Is there a gap in a qutrit chain with the moves 01 ↔ 21 ↔ 22 and 10 ↔ 20?

Each site of an infinite chain has the states |0⟩, |1⟩, |2⟩, and H = Σhᵢ, where hᵢ acts on 2 consecutive sites as P₁ + 3P₂ + P₃, with orthogonal projectors on
P₁: 2|01⟩ − 3|21⟩ + |22⟩
P₂: 3|10⟩ − 2|20⟩
P₃: |12⟩
Bound Δ, the infimum of the positive spectrum over all finite defects and domain walls between zero-energy states.

All bounds are rounded outwards (lower ones down, upper ones up). The percentage width comes from the printed bounds, as does the percentage after “at least”, which is rounded down.

Up to period 3, the repeating patterns on which no term acts are 0 and 1.

Upper bounds. H maps a finite defect in such patterns only to other shapes and positions of it, and any positive level among these is at least Δ. A search of hundreds of defects for low levels gave these examples:
- …111 000… and …111 2 000… form a closed class, which stays in place. On it 13H = [[27,−18], [−18,25]]. Here the lowest level is (26 − 5√13)/13 ≤ 0.6133.
- …000 1 000…, …000 2 000…, …000 21 000… and …000 22 000… form a closed class, which stays in place. On it 182H = [[430,−252,−78,26], [−252,168,0,0], [−78,0,495,−291], [26,0,−291,181]]. Here there is 1 zero mode, and the next level is (364 − √118846)/182 ≤ 0.1059.
- …000 11 000… reaches more than 1000 shapes. Keeping 3, 10, 40, 200, 1000 of them, always adding the narrowest neighbour (widths up to 3, 3, 4, 6, 7), and minimizing ⟨H²⟩/⟨H⟩, which ignores zero modes, gives Δ ≤ 1.11, 0.0911, 0.03213, 0.0316507, 0.0316507.

On 3 sites, h₁+h₂ splits the strings on which it acts into connected classes:
001 021 022: [[4,−6,2], [−6,9,−3], [2,−3,1]]/14, eigenvalues 0 (×2), 1
010 020 210 220: [[430,−252,−78,26], [−252,168,0,0], [−78,0,495,−291], [26,0,−291,181]]/182, characteristic polynomial x(x − 3)(182x² − 728x + 75), eigenvalues 0, 0.106, 3, 3.89
the 10 strings connected to 011: eigenvalues 0, 0.0289, 0.0412, 0.728, 1 (×2), …
100 200 (and 1 more with this spectrum): [[27,−18], [−18,12]]/13, eigenvalues 0, 3
110 120: [[27,−18], [−18,25]]/13, characteristic polynomial 13x² − 52x + 27, eigenvalues (26 − 5√13)/13, (26 + 5√13)/13
112: 1

Lower bounds. Let εₘ be the least nonzero level of m consecutive terms with open ends. Terms more than 1 apart commute, so their products are ≥ 0, and ‖h‖ ≤ 3. Squaring the block and adding its translates, as Knabe did, then gives Δ ≥ (mεₘ − 3)/(m − 1), which no length below makes positive. More flexibly, a semidefinite program makes Σᵢⱼhᵢhⱼ/(m − |i − j|) − γΣhᵢ/m + Y⊗1 − 1⊗Y ≥ 0 on the block, where Y acts on the excited states of m − 1 terms, within each class of strings that they connect. Over all translates Y cancels and only distant products are missing, so H² ≥ γH and Δ ≥ γ.
m | largest matrix | εₘ ≥ | in the class of | unknowns in Y | γ | seconds
2 | 10 | 0.0288 | 011 | 3 | fails (≈ −1.1) | 0.03
3 | 34 | 0.0250 | 0110 | 58 | fails (≈ −0.049) | 0.05
4 | 106 | 0.0250 | 01100 | 647 | 0.0263 | 0.7
5 | 322 | 0.0250 | 011000 | 6392 | 0.0316448 | 66

What mattered at m = 4. Each version of that inequality is limited by a worst block state (uncertified), whose products at distance 0, 1, … add up to about the best γ, in units of its energy. With Y = 0 it has 36, 32, 25, 7% of its energy on successive terms (averaged over degenerate states), whereas Y forces equal shares.
version | % of its energy in the leading parts of h | products by distance | γ
Y = 0 | P₁: 71, P₂: 29 | 1.578, −1.944, ≈0, ≈0 | none
no products beyond distance 1 | P₁: 67, P₂: 19, P₃: 14 | 1.387, −1.689 | none
full | P₁: 57, P₃: 33, P₂: 10 | 1.1931, −1.2792, 0.1118, 0.0007 | 0.0263

So 0.0316448 ≤ Δ ≤ 0.0316507, a width of 0.019% of the upper bound. The level ε₅ ≤ 0.0251, with 27, 65, 8, ≈0, ≈0% of its energy on successive terms (averaged over its degenerate states), lies at least 20% below Δ: the ends put it inside the bulk gap.